Two-electron density-matrix bounds for phosphine oxide (H₃PO), (14e, 11o)

The model geometry is C3v, with these bond lengths in Å: P–O 1.49; each P–H 1.42. Angle: H1–P–H2 100°. H is the Coulomb Hamiltonian of 14 electrons in the 11 natural orbitals of a ¹A′ CASSCF/cc-pVDZ solution, with 6 inner orbitals (5 a′, 1 a″) kept full. This finite model is defined by its integrals in double precision, and its lower bounds say nothing about the continuum.

Orbitals (Cs labels; main atomic weights; outer means beyond the valence shells):
1 (a′): σ(P–H1); P 3p 42%, H1 1s 37%
2 (a″): σ(P–H2, P–H3); H2/H3 1s 56%, P 3p 42%
3 (a′): σ(P–H); P 3s 46%, H 1s 37%
4 (a′): O 2s
5 (a′): σ(P–O); O 2p 71%, P 3p 18%
6 (a′), 7 (a″): O 2p
8 (a′), 9 (a″): partly outer O p
10 (a′): σ*(P–O); P 3p 25%, O 2p 20%, P 3s 19%, non-valence 25%
11 (a′): outer O s

The determinant Φ with occupations |22222220000⟩ lies at −417.3194 hartree. E is H's lowest singlet eigenvalue, in millihartree (mEh) from there, and −E will be called the correlation energy. How closely does each positivity condition bound E, and what does it forbid?

Energy bounds are rounded outwards (lower ones down, upper ones up). The gaps and percentages that follow come from the printed numbers, and are rounded down where marked ≥.

⟨H⟩ is linear in the one- and two-electron density matrices (the moments), so its minimum under conditions that every state obeys is a lower bound, here certified in interval arithmetic. The minimizing moments are called the optimum. With annihilators a, occupations n = a†a and their total N, ⟨B†B⟩ ≥ 0 for any linear combination B of monomials aa (D), a†a† (Q) or a†a (G). For aaa (T1) or a†aa (T2), the three-electron terms cancel in ⟨B†B + BB†⟩ ≥ 0. The moments are spin-invariant, and obey the sum rules ⟨X(N − 14)⟩ = ⟨XS_z⟩ = 0 for X = 1 or a†a. So the 14 electrons form 28 singlet and 63 triplet pairs, and the 8 holes 10 and 18. The 2,041 distinct moments fill blocks of these sizes.
operators | A′ | A″
D, Q, spin 0 | 42 | 24
D, Q, spin 1 | 31 | 24
G, spin 0 | 73 | 48
G, spin 1 | 73 | 48
T1, spin 1/2 | 240 | 200
T1, spin 3/2 | 80 | 85
T2, spin 1/2 | 728 | 603
T2, spin 3/2 | 320 | 285

H couples Φ by V = 251 mEh to a function with occupations |22222111100⟩ that lies Δ = 2029 above it, so those two alone reach about Δ/2 − √(V² + Δ²/4) = −31. Full CI (16,542 ¹A′ functions) gives a state Ψ with the leading weights |22222220000⟩ 0.953, |22222111100⟩ 0.0073, |22221121010⟩ 0.0067, |22221210110⟩ 0.0067, |22222022000⟩ 0.0048, |22222200200⟩ 0.0048 and occupations 2.000, 2.000, 2.000, 1.989, 1.973, 1.971, 1.971, 0.030, 0.030, 0.028, 0.011. Ψ proves E ≤ −139.788 and is numerically exact, so a lower bound's gap to that is its own slack. Among cheaper upper bounds, CISD (237 functions) gives −131.6, CISDT (1,440 functions) gives −132.0 and CISDTQ (5,042 functions) gives −139.55.

In the ladder, Pauli caps each spin orbital at one electron. An eigenvalue is the least value of a condition's mean square over B with coefficients of norm 1, and the last column has those below −10⁻⁵ of the next two conditions, at each optimum.
conditions | E ≥ | gap | gap over −E | seconds | eigenvalues
D | −20005 | 19865.212 | 14211% | 2.2 | Q −5.8, G −41
D+Pauli | −14873 | 14733.212 | 10540% | 2.3 | Q −1.0, G −11
DQ | −1072 | 932.212 | 667% | 2.3 | G −1.6, T1 −0.24
DG | −162.6 | 22.812 | 16% | 3.4 | Q −0.031, T1 −0.028
DQG | −149.58 | 9.792 | 7.0% | 3.8 | T1 −0.0040, T2 −0.0053
DQG+T1 | −145.04 | 5.252 | 3.8% | 8.7 | T2 −0.0014
DQG+T2 | −140.249 | 0.461 | 0.33% | 101 | –
DQG+T1+T2 | −140.249 | 0.461 | 0.33% | 125 | –

D alone lets orbital 3 [σ(P–H)] hold 6.72 electrons, and Pauli closes 26% of the D gap.

The D+Pauli optimum violates Q, for example on orbital 3 [σ(P–H)]. For B = a†₃↑a†₃↓, B†B = (1−n₃↑)(1−n₃↓) = 1 − n₃↑ − n₃↓ + n₃↑n₃↓ has the rounded mean 0.000 in Ψ, but −0.994 in that optimum. In all, Q closes 94% of the D+Pauli gap. Imposing this inequality alone gives E ≥ −14431, or 3.2% of the gain from Q.

The DQ optimum violates G, for example on orbitals 6, 7 [O 2p] and 8, 9 [partly outer O p]. Take B₁ = a†₉↑a₇↑, B₂ = a†₈↓a₆↓ and B₃ = a†₆↑a₈↑.
rounded mean of | Ψ | DQ
B₁†B₁ = n₇↑(1−n₉↑) = n₇↑ − n₇↑n₉↑ | 0.984 | 0.896
B₂†B₂ = n₆↓(1−n₈↓) = n₆↓ − n₆↓n₈↓ | 0.984 | 0.896
B₃†B₃ = (1−n₆↑)n₈↑ = n₈↑ − n₆↑n₈↑ | 0.013 | 0.103
B₁†B₂ = a†₇↑a₉↑a†₈↓a₆↓ = −a†₇↑a†₈↓a₉↑a₆↓ | −0.009 | −0.001
B₁†B₃ = a†₇↑a₉↑a†₆↑a₈↑ = a†₆↑a†₇↑a₉↑a₈↑ | 0.036 | 0.309
B₂†B₃ = a†₆↓a₈↓a†₆↑a₈↑ = a†₆↑a†₆↓a₈↓a₈↑ | −0.071 | −0.331
For B = B₁ − B₂ − 3B₃, the last column gives ⟨B†B⟩ = 0.896 + 0.896 + 9×0.103 + 2×0.001 − 6×0.309 − 6×0.331 = −1.119, against 1.461 in Ψ. In all, G closes 99% of the DQ gap. Imposing this 3×3 block alone gives E ≥ −1050, or 2.4% of the gain from G. All of G on these 4 orbitals gives E ≥ −896, or 19% of that gain.

The DG optimum violates Q, for example on orbitals 6 [O 2p] and 8 [partly outer O p]. Take B₁ = a†₈↑a†₈↓ and B₂ = a†₆↑a†₆↓.
rounded mean of | Ψ | DG
B₁†B₁ = (1−n₈↑)(1−n₈↓) = 1 − n₈↑ − n₈↓ + n₈↑n₈↓ | 0.976 | 0.976
B₂†B₂ = (1−n₆↑)(1−n₆↓) = 1 − n₆↑ − n₆↓ + n₆↑n₆↓ | 0.006 | 0.004
B₁†B₂ = a₈↓a₈↑a†₆↑a†₆↓ = a†₆↑a†₆↓a₈↓a₈↑ | −0.071 | −0.085
In the last column the cross term's size exceeds the Cauchy–Schwarz limit √(0.976×0.004) = 0.062. For B = B₁ + 9B₂, ⟨B†B⟩ = 0.976 + 81×0.004 − 18×0.085 = −0.230, against 0.184 in Ψ. In all, Q closes 57% of the DG gap. Imposing this 2×2 block alone gains next to nothing. All of Q on these 2 orbitals gains next to nothing.

The DQG optimum violates T1, for example on orbitals 4 [O 2s], 6, 7 [O 2p], 9 [partly outer O p] and 11 [outer O s]. Take B₁ = a₉↑a₆↑a₄↑ and B₂ = a₁₁↑a₇↑a₆↑ (braces are anticommutators).
rounded mean of | Ψ | DQG
{B₁†, B₁} = n₄↑n₆↑n₉↑ + (1−n₄↑)(1−n₆↑)(1−n₉↑) = 1 − n₄↑ − n₆↑ − n₉↑ + n₄↑n₆↑ + n₄↑n₉↑ + n₆↑n₉↑ | 0.0123 | 0.0132
{B₂†, B₂} = n₆↑n₇↑n₁₁↑ + (1−n₆↑)(1−n₇↑)(1−n₁₁↑) | 0.0054 | 0.0034
{B₁†, B₂} = −[n₆↑ + (1−n₆↑)]a†₄↑a†₉↑a₁₁↑a₇↑ = −a†₄↑a†₉↑a₁₁↑a₇↑ | −0.0067 | −0.0073
In the last column the cross term's size exceeds the Cauchy–Schwarz limit √(0.0132×0.0034) = 0.0067. For B = B₁ + 2B₂, ⟨B†B + BB†⟩ = 0.0132 + 4×0.0034 − 4×0.0073 = −0.0024, against 0.0071 in Ψ. In all, T1 closes 46% of the DQG gap. Imposing this 2×2 block alone gives E ≥ −149.56, or 0.4% of the gain from T1. All of T1 on these 5 orbitals gives E ≥ −149.27, or 6.8% of that gain.

The DQG optimum violates T2, for example on orbitals 4 [O 2s], 6 [O 2p], 8 [partly outer O p] and 11 [outer O s]. Take B₁ = a†₈↓a₆↑a₄↑ and B₂ = a†₄↓a₁₁↑a₄↑.
rounded mean of | Ψ | DQG
{B₁†, B₁} = n₄↑n₆↑(1−n₈↓) + (1−n₄↑)(1−n₆↑)n₈↓ = n₈↓ + n₄↑n₆↑ − n₄↑n₈↓ − n₆↑n₈↓ | 0.9727 | 0.9741
{B₂†, B₂} = n₄↑(1−n₄↓)n₁₁↑ + (1−n₄↑)n₄↓(1−n₁₁↑) | 0.0015 | 0.0001
{B₁†, B₂} = −[n₄↑ + (1−n₄↑)]a†₄↓a†₆↑a₁₁↑a₈↓ = −a†₄↓a†₆↑a₁₁↑a₈↓ | 0.0151 | 0.0245
In the last column the cross term's size exceeds the Cauchy–Schwarz limit √(0.9741×0.0001) = 0.0099. For B = B₁ − 26B₂, ⟨B†B + BB†⟩ = 0.9741 + 676×0.0001 − 52×0.0245 = −0.2323, against 1.2015 in Ψ. In all, T2 closes 95% of the DQG gap. Imposing this 2×2 block alone gives E ≥ −149.56, or 0.2% of the gain from T2. All of T2 on these 4 orbitals gives E ≥ −148.68, or 9.6% of that gain.

The DQG+T1 optimum violates T2, for example on orbitals 2 [σ(P–H2, P–H3)], 6, 7 [O 2p] and 8, 9 [partly outer O p]. Take B₁ = a†₂↓a₉↑a₈↑ and B₂ = a†₂↓a₇↑a₆↑.
rounded mean of | Ψ | DQG+T1
{B₁†, B₁} = (1−n₂↓)n₈↑n₉↑ + n₂↓(1−n₈↑)(1−n₉↑) = n₂↓ − n₂↓n₈↑ − n₂↓n₉↑ + n₈↑n₉↑ | 0.97206 | 0.97000
{B₂†, B₂} = (1−n₂↓)n₆↑n₇↑ + n₂↓(1−n₆↑)(1−n₇↑) | 0.00181 | 0.00115
{B₁†, B₂} = [(1−n₂↓) + n₂↓]a†₈↑a†₉↑a₇↑a₆↑ = a†₈↑a†₉↑a₇↑a₆↑ | 0.03562 | 0.03551
In the last column the cross term's size exceeds the Cauchy–Schwarz limit √(0.97000×0.00115) = 0.03340. For B = B₁ − 23B₂, ⟨B†B + BB†⟩ = 0.97000 + 529×0.00115 − 46×0.03551 = −0.05511, against 0.29103 in Ψ. In all, T2 closes 91% of the DQG+T1 gap. Imposing this 2×2 block alone gains next to nothing. All of T2 on these 5 orbitals gives E ≥ −145.01, or 0.6% of the gain from T2.

The optima's moments, here and above, are uncertified. In this selection, n with no arrow counts both spins, and S is an orbital's spin.
rounded mean of | Ψ | DQG+T1+T2 | DQG+T1 | DQG | DQ
n₁, n₂ | 2.000 | 2.000 | 1.999 | 1.999 | 1.997
n₃ | 2.000 | 2.000 | 1.999 | 1.999 | 1.993
n₄ | 1.989 | 1.989 | 1.988 | 1.986 | 1.797
n₅ | 1.973 | 1.973 | 1.972 | 1.971 | 1.793
n₆, n₇ | 1.971 | 1.970 | 1.969 | 1.968 | 1.793
n₈, n₉ | 0.030 | 0.030 | 0.032 | 0.032 | 0.208
n₁₀ | 0.028 | 0.028 | 0.030 | 0.030 | 0.211
n₁₁ | 0.011 | 0.011 | 0.012 | 0.014 | 0.209
a†₈↑a†₈↓a₆↓a₆↑ | −0.071 | −0.071 | −0.074 | −0.067 | −0.331
a†₁₀↑a†₁₀↓a₅↓a₅↑ | −0.067 | −0.067 | −0.069 | −0.063 | −0.286
a†₁₁↑a†₁₁↓a₄↓a₄↑ | −0.026 | −0.026 | −0.025 | −0.013 | −0.306
S₆·S₈ | −0.011 | −0.011 | −0.011 | −0.011 | −0.001
S₅·S₁₀ | −0.010 | −0.010 | −0.011 | −0.011 | −0.002

So −140.249 ≤ E ≤ −139.788. CISD provably holds at least 131.6/149.58 ≥ 87.9% of the correlation energy by DQG, and 131.6/140.249 ≥ 93.8% by DQG+T1+T2.